A moment hierarchy for spins 3/2 on an octagonal bipyramid

All 10 sites have spin s = 3/2. H = Σ J Sᵢ·Sⱼ over 24 bonds:
J = 1 on the path 1–2–…–9, 1–8, 1–9, 1–10, 2–9, 2–10, 3–9, 3–10, 4–9, 4–10, 5–9, 5–10, 6–9, 6–10, 7–9, 7–10, 8–10
It has 1,048,576 states and 32 site symmetries. Enclose its ground-state energy E₀.

Bounds are rounded outwards (lower ones down, upper ones up). Gaps and percentages come from the printed bounds.

Luttinger–Tisza. As a matrix, J + diag(μ) ⪰ 0 for μ = 2 on {1…8} and 4 on {9,10}. Then H + ½Σ μSᵢ² is a sum of squares, and E₀ ≥ −½Σ μ s(s+1) = −½(8×2×3.75 + 2×4×3.75) ≥ −45.000. With s² instead, unentangled states have ⟨H⟩ ≥ −27.000.

Or split H into solvable pieces and their symmetry images, and add up the minima. S(A) sums the spins on the sites A:
  0.25 S(1,2,9)² ≥ 0.25×(1/2)×(3/2) = 0.1875 [16 images]
Pairs in several pieces get their full J: 2×0.5 = 1 on 1–2, 1–9 (and pairs equivalent by symmetry). Subtract the squares' s(s+1) terms, 12×3.75 = 45. So E₀ ≥ 16×0.1875 − 45 = −42. Luttinger–Tisza's optimum would make 0.25 S(1,2,9)² ≈ 0.00, below its minimum.

From above, couple spins of sizes a and b to c (a ⊗ b → c), step by step. In a coupled state Sᵢ acts as gᵢS(A) (projection theorem), with g = 1 at first. Joining A to B adds the energy K times the product S(A)·S(B), where K = Σ J gᵢgⱼ over the bonds between them:
  Align S(1,3,5,7) to 6: g = 1/4.
  Align S(2,4,6,8) to 6: g = 1/4.
  Align S(9,10) to 3: g = 1/2.
  S(1,3,5,7) with S(2,4,6,8), 6 ⊗ 6 → 5: product (30 − 42 − 42)/2 = −27, K = 8×1×(1/4)×(1/4) = 0.5, energy −13.5; g scales by 1/2 and 1/2.
  S(1…8) with S(9,10), 5 ⊗ 3 → 2: product (6 − 30 − 12)/2 = −18, K = 16×1×(1/8)×(1/2) = 1, energy −18.
So E₀ ≤ −13.5 − 18 = −31.5, with S = 2.

Matrix-product states of spin 2 keeping 10, 30, 100 and 146 multiplets (2 s) certify E₀ ≤ −32.068, −32.654, −32.687 and −32.687. From below, minimize ⟨H⟩ over moments that obey ⟨O†O⟩ ≥ 0 for O in a growing span of operators, and two commutator conditions that any ground state meets. Quadratics are Sᵢ·Sⱼ, Sᵢ×Sⱼ and the symmetric traceless tensors SᵢᵃSⱼᵇ (also with i = j). Gaps are relative to the best trial energy, −32.687:
  the identity and the 10 spins, which is Luttinger–Tisza with the best μ (6 moments, <0.1 s): E₀ ≥ −45.000, gap 38%
  + quadratics on the 24 bonds (51 moments, 0.1 s): E₀ ≥ −34.806, gap 6.5%
  + quadratics on all 45 pairs (76 moments, 0.2 s): E₀ ≥ −33.157, gap 1.4%
  + ⟨[H, Sᵢ·Sⱼ×Sₖ]⟩ = 0 (76 moments, 0.1 s): E₀ ≥ −33.156, gap 1.4%
  + ⟨[O†, [H, O]]⟩ ≥ 0 (76 moments, 0.5 s): E₀ ≥ −33.056, gap 1.1%
  + Sᵢ(Sⱼ·Sₖ) and Sᵢ·Sⱼ×Sₖ on connected sites (509 moments, 2 s): E₀ ≥ −32.750, gap 0.19%
So −3.2750 ≤ E₀/10 ≤ −3.2687. Entanglement gains at least −27 + 32.687 = 5.687, and the enclosure's width, 0.063, is 1.1% of that.

The quadratics gain 11.843 in reaching −33.157. That bound falls to −34.793 (14% of the gain lost) without Sᵢ·Sⱼ, falls to −41.364 (69% of the gain lost) without Sᵢ×Sⱼ and barely changes without the tensors.

Uncertified mean ⟨Sᵢ·Sⱼ⟩ in the last relaxation (trial state in brackets):
  distance 1: −1.82 (−1.84) on 8 pairs like 1–2, −1.14 (−1.12) on 16 pairs like 1–9
  distance 2: 2.06 (2.07) on 8 pairs like 1–3, −1.14 (−1.19) on 8 pairs like 1–4, 1.89 (1.91) on 4 pairs like 1–5, 2.25 (2.25) on 9–10
The pieces' gap of 28% arises as the trial state's unrounded correlations give 0.25 S(1,2,9)² ≈ 0.77 against 0.1875.

With ⟨H⟩ at most the trial energy, quadratics and commutators certify that in any ground state ⟨Sᵢ·Sⱼ⟩, averaged over the 16 pairs like 1–9, is in [−1.38, −0.93], out of [−3.75, 2.25]. Likewise 1.9 ≤ S(S+1) ≤ 14.7, so the total spin is between 1 and 3.